Bounds on BeLiH⁶⁺ (line, R = 1.5 bohr) carried over from other molecules

Two electrons move in the continuum around fixed nuclei: Be, H and Li lie on a line in that order, with spacing R, where R = 1.5. In atomic units Ĥ = h₁ + h₂ + 1/r₁₂, with h = −∇²/2 − 4/r_Be − 1/r_H − 3/r_Li. Energies omit the nuclear repulsion, 3/1.5 + 4/1.5 + 12/3 ≈ 8.667. The point group is C∞v, of whose rotations about the z axis only multiples of 45° are used to sort the states. How well do certified results for other charges and sizes bound the energy E of its lowest singlet and triplet, with no new integral?

Bounds are rounded outwards (lower ones down, upper ones up), with L/κ and its weighted sum rounded down. Percentages come from the printed numbers.

Let another molecule have the certified lower bound L, and fit on some of these centres when enlarged κ times. Scaling gives κT − ΣZ/r + 1/r₁₂ ≥ L/κ with its charges Z, where T is the kinetic energy. From a library of solved molecules of comparable charge and size, a linear program picks some, with weights w that use no more repulsion than Ĥ has (Σw ≤ 1), and leave a share t = 1 − Σwκ ≥ 0 of T. If charges totalling z are still missing, they and tT are bounded like a hydrogenic atom, which costs z²/t for singlets and 5z²/(8t) for triplets. Then E is at least Σ wL/κ less that cost. Each row names a molecule, its charges and the centres that it is put on, and κ is the first two centres' distance here over that in the molecule (rounded up if irrational).

singlets of diatomics | L | κ | Z at Be | Z at H | Z at Li | L/κ | w
Be₂⁶⁺ (4, 4) on Be, Li | −18.805 | 3/2.5 = 1.2 | 4 | 0 | 4 | −15.671 | 2/3
BLi⁶⁺ (5, 3) on Be, H | −24.434 | 1.5/2.5 = 0.6 | 5 | 3 | 0 | −40.724 | 4/15
BLi⁶⁺ (5, 3) on Li, H | −24.434 | 1.5/2.5 = 0.6 | 0 | 3 | 5 | −40.724 | 1/15
weighted sum |  | 1 | 4 | 1 | 3 | −24.0220 | 1

No charge is missing, so E ≥ −24.0220.

singlets of up to three centres | L | κ | Z at Be | Z at H | Z at Li | L/κ | w
LiHeH⁴⁺ (3, 1, 2) on Be, H, Li | −9.298 | 1.5/2 = 0.75 | 3 | 1 | 2 | −12.398 | 3/11
Be₂H⁷⁺ (4, 1, 4) on Be, H, Li | −19.679 | 1.5/1.5 = 1 | 4 | 1 | 4 | −19.679 | 2/11
BeLiHe⁷⁺ (4, 2, 3) on Be, H, Li | −18.381 | 1.5/1.5 = 1 | 4 | 2 | 3 | −18.381 | 3/11
BLi⁶⁺ (5, 3) on Be, Li | −24.434 | 3/2.5 = 1.2 | 5 | 0 | 3 | −20.362 | 5/22
B₂⁸⁺ (5, 5) on Be, Li | −29.508 | 3/2 = 1.5 | 5 | 0 | 5 | −19.672 | 1/22
weighted sum |  | 1 | 4 | 1 | 3 | −17.4942 | 1

No charge is missing, so E ≥ −17.4942. From above, the library's best singlet trial function for this shape, that of BeHe₂⁶⁺ (4, 2, 2) on Be, H, Li, with κ = 1, has T ≤ 13.481, 1/r₁₂ ≤ 2.161 and Σ1/r ≥ 7.305 at Be, 1.383 at H and 0.676 at Li, so E ≤ 13.481 + (2.161 − 4·7.305 − 1.383 − 3·0.676) ≤ −16.989.

triplets of diatomics | L | κ | Z at Be | Z at H | Z at Li | L/κ | w
Be₂⁶⁺ (4, 4) on Be, Li | −18.805 | 3/2.5 = 1.2 | 4 | 0 | 4 | −15.671 | 2/3
BLi⁶⁺ (5, 3) on Be, H | −19.815 | 1.5/2.5 = 0.6 | 5 | 3 | 0 | −33.025 | 4/15
BLi⁶⁺ (5, 3) on Li, H | −19.815 | 1.5/2.5 = 0.6 | 0 | 3 | 5 | −33.025 | 1/15
weighted sum |  | 1 | 4 | 1 | 3 | −21.4557 | 1

No charge is missing, so E ≥ −21.4557.

triplets of up to three centres | L | κ | Z at Be | Z at H | Z at Li | L/κ | w
LiHeH⁴⁺ (3, 1, 2) on Be, H, Li | −8.536 | 1.5/2 = 0.75 | 3 | 1 | 2 | −11.382 | 1/14
Li₂H⁵⁺ (3, 1, 3) on Be, H, Li | −11.260 | 1.5/2 = 0.75 | 3 | 1 | 3 | −15.014 | 3/14
BeLiHe⁷⁺ (4, 2, 3) on Be, H, Li | −17.266 | 1.5/1.5 = 1 | 4 | 2 | 3 | −17.266 | 5/14
Be₂⁶⁺ (4, 4) on Be, Li | −18.805 | 3/2.5 = 1.2 | 4 | 0 | 4 | −15.671 | 1/14
BLi⁶⁺ (5, 3) on Be, Li | −19.815 | 3/2.5 = 1.2 | 5 | 0 | 3 | −16.513 | 2/7
weighted sum |  | 1 | 4 | 1 | 3 | −16.0341 | 1

No charge is missing, so E ≥ −16.0341. From above, the library's best triplet trial function for this shape, that of BeLiHe⁷⁺ (4, 2, 3) on Be, H, Li, with κ = 1, has T ≤ 12.112, 1/r₁₂ ≤ 0.362 and Σ1/r ≥ 4.344 at Be, 1.478 at H and 3.134 at Li, so E ≤ 12.112 + (0.362 − 4·4.344 − 1.478 − 3·3.134) ≤ −15.782.

Solving this system directly shows the losses. In brackets is each bound's distance from the direct upper bound, relative to the ionization energy (the ion's ground energy, from a separate trial function, less this level's upper bound: −9.673 + 17.007 = 7.334 for ¹Σ⁺, −9.673 + 15.859 = 6.186 for ³Σ⁺):

spin | direct enclosure | direct, without electron repulsion | carried lower bounds | carried upper bound
singlet | [−17.0079247, −17.0078542] | −19.356 (32%) | −24.0220 (96%), −17.4942 (6.6%) | −16.989 (0.26%)
triplet | [−15.8595367, −15.8595172] | −16.209 (5.6%) | −21.4557 (90%), −16.0341 (2.8%) | −15.782 (1.3%)

The carried bounds alone put the triplet at least 0.9549 above the singlet.